Glauber dynamics of a lattice gas on the ruby lattice 3.4.6.4

Every site of the ruby lattice 3.4.6.4 (each site has 2 hexagon bonds and 2 triangle bonds) has a particle (●) or none (○). A configuration's weight has a factor 2 per hexagon bond with both ends occupied, 1/2 per triangle bond with both ends occupied and 1/3 per particle. At rate 1 each site is redrawn given the rest. Bound the generator's least nonzero decay rate Δ, for all large periodic systems whose sides are multiples of 6 cells.

All bounds and ranges are rounded outwards (lower limits down, upper ones up). The percentage width comes from the printed bounds.

Dobrushin's bound. A one-site difference between two coupled copies heals at rate 1. It spreads to a neighbour no faster than its influence, the total variation by which it changes that neighbour's law. So Δ ≥ 1 − Σ influence. Throughout, outside neighbours are treated as independent, even if shared or adjacent, which only adds cases. A site's law, as one neighbour (the partner) changes, with one row for each value of its odds:
other neighbours | odds ●:○ without the partner | P(●) if the partner is ●, ○ | influence
hexagon bond:
hexagon ●, triangle ●● | 1:6 | 1/4, 1/7 | 3/28
hexagon ●, triangle ●○ | 1:3 | 2/5, 1/4 | 3/20
hexagon ●, triangle ○○ | 2:3 | 4/7, 2/5 | 6/35
hexagon ○, triangle ●● | 1:12 | 1/7, 1/13 | 6/91
triangle bond:
hexagon ●●, triangle ● | 2:3 | 1/4, 2/5 | 3/20
hexagon ●●, triangle ○ | 4:3 | 2/5, 4/7 | 6/35
hexagon ●○, triangle ● | 1:3 | 1/7, 1/4 | 3/28
hexagon ○○, triangle ● | 1:6 | 1/13, 1/7 | 6/91
Here 1 − (2·6/35 + 2·6/35) gives Δ ≥ 11/35.

Pairs. Minus the generator is a sum H of projectors hₓ = 1 − (conditional average over site x), which commute unless adjacent, so H² ≥ H + Σ{h,h′} over bonds. Also {h,h′} ≥ −c(h + h′), with c the two sites' maximal correlation given the rest. The largest distinct values:
bond | their odds without each other | joint weights | c²
hexagon | 2:3, 2:3 | [[8,6], [6,9]] | 36²/(14·15·14·15) = 36/1225
triangle | 4:3, 4:3 | [[8,12], [12,9]] | 72²/(20·21·20·21) = 36/1225
So the largest c on each bond equals the largest influence, and this gains nothing on Dobrushin.

The coefficient of h may depend on the other sites, which h leaves alone. An exact check shows {h,h′} + ah + a′h′ ≥ 0 with these a, listed by the site's odds without its partner, for partner ●, ○:
hexagon bond: 1:6 → 0.05, 0.16; 2:3 → 0.16, 0.21; 1:12 → 0.03, 0.1; 1:3 → 0.1, 0.18
triangle bond: 2:3 → 0.23, 0.12; 4:3 → 0.23, 0.13; 1:3 → 0.19, 0.1; 1:6 → 0.18, 0.06
Over its bonds, a site's a add up, for example, to 2·0.05 + 2·0.23 = 0.56 amid hexagon ●●, triangle ●●; 2·0.1 + 0.12 + 0.23 = 0.55 amid hexagon ●●, triangle ●○; 0.05 + 0.18 + 0.23 + 0.1 = 0.56 amid hexagon ●○, triangle ●○; 2·0.16 + 2·0.13 = 0.58 amid hexagon ●●, triangle ○○; 0.21 + 0.1 + 2·0.12 = 0.55 amid hexagon ●○, triangle ○○; 2·0.16 + 0.19 + 0.06 = 0.57 amid hexagon ○○, triangle ●○; 2·0.18 + 2·0.1 = 0.56 amid hexagon ○○, triangle ○○. The largest possible sum is 0.58, so Δ ≥ 0.42.

Clusters. A semidefinite program shares the products in H² among the bonds and the connected sets of k sites, so that each set's Σb{h,h′} + Σah is ≥ 0 for every boundary. Then Δ ≥ 1 − Σa, summed over the sets that contain a site.
k | shapes | boundary cases | Δ ≥ (each a constant) | Δ ≥ (each a depends on the neighbours) | unknowns in the latter | seconds
2 | 2 | 20 | 0.314 | 0.456 | 16 | 0.02
3 | 3 | 108 | 0.500 | 0.579 | 76 | 0.2
4 | 7 | 553 | 0.515 | 0.582 | 217 | 6
Without the positive products of non-neighbours, k = 4 gives 0.578.

Upper bound. Δ ≤ ⟨H²⟩/⟨H⟩ for any test function. Take Σεₓuₓ, with u = 1, 0 on ●, ○ and ε having phases in multiples of π/3 whose differences have mean cosine 1 on hexagon bonds and −1/2 on triangle bonds (averaging over the pattern's symmetric images gives every such bond that mean). With dₓ = hₓuₓ, the ratio is 1 + 2Σ_bonds Re(ε*ε′)⟨dd′⟩/Σ_sites |ε|²⟨d²⟩. Each average lies between its extremes over all boundary conditions of a surrounding patch:
patch | ⟨d²⟩ | ⟨dd′⟩ hexagon | ⟨dd′⟩ triangle | Δ ≤
8 sites (0.02 s) | 0.158 to 0.201 | −0.0291 to −0.018 | 0.0169 to 0.026 | 0.737
10 sites (0.03 s) | 0.162 to 0.195 | −0.0286 to −0.0197 | 0.0188 to 0.0254 | 0.702
14 sites (0.05 s) | 0.173 to 0.188 | −0.0275 to −0.0219 | 0.0199 to 0.0236 | 0.662
20 sites (1 s) | 0.176 to 0.185 | −0.0257 to −0.0235 | 0.0205 to 0.0225 | 0.636
Per cell, the last is 1 + (−12·0.0235 − 6·0.0205)/(6·0.185). So 0.582 ≤ Δ ≤ 0.636, a width of 8.5% of the upper bound.